Pairing of 16 active spin-½ fermions in an evenly spaced ladder of 10-fold levels: quasi-spin bounds

The model keeps five levels at ε = 0, 1, 2, 3, 4 (in model units), with room for Ω = 5, 5, 5, 5, 5 time-reversed pairs. All 16 spin-½ fermions are paired (seniority 0). With p_j pairs in level j, and S₊ = Σ S_j₊ creating a pair in any state,
H = 2 p₂ + 4 p₃ + 6 p₄ + 8 p₅ − G S₊S₋, G = 0.15.
Bound the lowest energy E in this sector.

Bounds are rounded outwards (lower ones down, upper ones up), and the terms that go into them to the safe side. Gaps come from the printed numbers, unless stated otherwise.

The levels are quasi-spins 5/2, 5/2, 5/2, 5/2, 5/2, with S_j₊S_j₋ = p_j(Ω_j − p_j + 1). The Fermi sea p = (5, 3, 0, 0, 0) gives E ≤ 6 − 0.15·(5·1 + 3·3) = 3.9. The total quasi-spin is ≤ 25/2, so its Casimir gives S₊S₋ ≤ 8·18 = 144 and E ≥ 6 − 0.15·144 = −15.6. The state φ that attains 144 fills each level to 8/25, and has energy (8/25)·100 − 21.6 ≤ 10.40.

Schur complement. The state φ draws 8 of 25 places without replacement, so its energy variance is (8·17/24)·[600/25 − (100/25)²] ≤ 45.334. Orthogonal to φ the quasi-spin is ≤ 23/2, so S₊S₋ ≤ 7·17 and H ≥ 6 − 0.15·119 = −11.85. The lower root of (10.4 − E)(−11.85 − E) = 45.334 gives E ≥ −13.73.

Cauchy–Schwarz. With weights w = 0.27, 0.26, 0.2, 0.16, 0.11 of sum 1, S₊S₋ ≤ Σ S_j₊S_j₋/w_j, so H ≥ Σ f_j(p_j) with convex f_j:
f₁ = −(0.15/0.27) p(6 − p), increments −2.78, −1.67, −0.56, 0.56, 1.67
f₂ = 2 p − (0.15/0.26) p(6 − p), increments −0.88, 0.27, 1.42, 2.58, 3.73
f₃ = 4 p − (0.15/0.2) p(6 − p), increments 0.25, 1.75, 3.25, 4.75, 6.25
f₄ = 6 p − (0.15/0.16) p(6 − p), increments 1.31, 3.19, 5.06, 6.94, 8.81
f₅ = 8 p − (0.15/0.11) p(6 − p), increments 1.18, 3.91, 6.64, 9.36, 12.09
The 8 smallest increments end at 1.18 (next: 1.31) and give p = (4, 2, 1, 0, 1), so E ≥ −4.445 − 0.616 + 0.25 + 0 + 1.181 ≥ −3.63.

Two-level pieces. Write H as a sum of four pieces, each with one step of the spectrum and a share of G, so that E is at least the sum of their minima. With q pairs above level k, a piece is tridiagonal in q, for two quasi-spins that Perron–Frobenius makes maximal.
k | piece | quasi-spins | q | lowest ≥
1 | 2 q − 0.0495 S₊S₋ | 5/2, 10 | 3 to 8 | 2.413
2 | 2 q − 0.063 S₊S₋ | 5, 15/2 | 0 to 8 | −3.071
3 | 2 q − 0.036 S₊S₋ | 15/2, 5 | 0 to 8 | −2.779
4 | 2 q − 0.0015 S₊S₋ | 10, 5/2 | 0 to 5 | −0.157
Piece 1 has diagonal (3.0795, 4.238, 5.5945, 7.149, 8.9015, 10.852) and off-diagonal −0.0495·(√340, √640, √810, 28, √520). Shifted by −2.413, its pivots are 0.667, 0.575, 0.455, 0.370, 1.29, 7.5 > 0.
Piece 4 has diagonal (−0.156, 1.8455, 3.853, 5.8665, 7.886, 9.9115) and off-diagonal −0.0015·(√520, 28, √810, √640, √340). Shifted by 0.157, its pivots are 0.00100, 0.833, 4.01, 6.02, 8.04, 10 > 0.
Summing all four, E ≥ −3.60.

Barta. No off-diagonal element of H is positive, so E is at least the least local energy Hψ/ψ of any ψ > 0. With the amplitude Π x_j^p_j on each placement of the 8 pairs, Hψ/ψ = Σ 2ε_j p_j − G[8 + (Σ p_j/x_j)(Σ (Ω_j − p_j) x_j)]. For x = 1, 0.569, 0.316, 0.237, 0.183, the five lowest of the 420 fillings p and the highest are
(0, 0, 5, 3, 0): 38 − 0.15·(8 + 28.4811·9.234) ≥ −2.65
(5, 3, 0, 0, 0): 6 − 0.15·(8 + 10.273·4.818) ≥ −2.63
(0, 0, 5, 2, 1): 40 − 0.15·(8 + 29.727·9.288) ≥ −2.62
(0, 0, 5, 0, 3): 44 − 0.15·(8 + 32.217·9.396) ≥ −2.61
(0, 0, 5, 1, 2): 42 − 0.15·(8 + 30.9712·9.342) ≥ −2.60
(4, 0, 0, 0, 4): 32 − 0.15·(8 + 25.858·6.793) ≥ 4.45
So E ≥ −2.65.

The projected BCS state (S₁₊ + 0.51 S₂₊ + 0.25 S₃₊ + 0.16 S₄₊ + 0.11 S₅₊)⁸|0⟩/8! has a squared norm of about 2.25, the t⁸ coefficient of (1 + t)⁵ (1 + 0.2601 t)⁵ (1 + 0.0625 t)⁵ (1 + 0.0256 t)⁵ (1 + 0.0121 t)⁵. It has ⟨p⟩ ≈ 4.03, 2.49, 0.888, 0.396, 0.194 and, from unrounded values, Σ 2ε_j⟨p_j⟩ ≤ 12.4572 and ⟨S₊S₋⟩ ≥ 85.8149, so E ≤ 12.4572 − 0.15·85.8149 ≤ −0.415. Barta's least and greatest local energies Hψ/ψ for a converged ψ > 0 (420 components, 30 ms) give −0.446 ≤ E ≤ −0.445, with ⟨p⟩ ≈ 4.04, 2.47, 0.898, 0.384, 0.204. That upper bound is a gain of 4.345 on the sea, of which this projected state misses 0.69%.

The column G = 0.15 gives the gap from each lower bound above to −0.445, as a share of that gain. The other two use their own gains, and retuned, unrounded bounds.
method | G = 0.0375 | G = 0.15 | G = 0.6 | time
Casimir | 3553% | 349% | 42% | <1 ms
Schur | 4121% | 306% | 20% | <1 ms
Cauchy–Schwarz | 432% | 73% | 32% | 60 ms
two-level pieces | 477% | 73% | 3.0% | 70 ms
Barta | 312% | 51% | 1.9% | 40 ms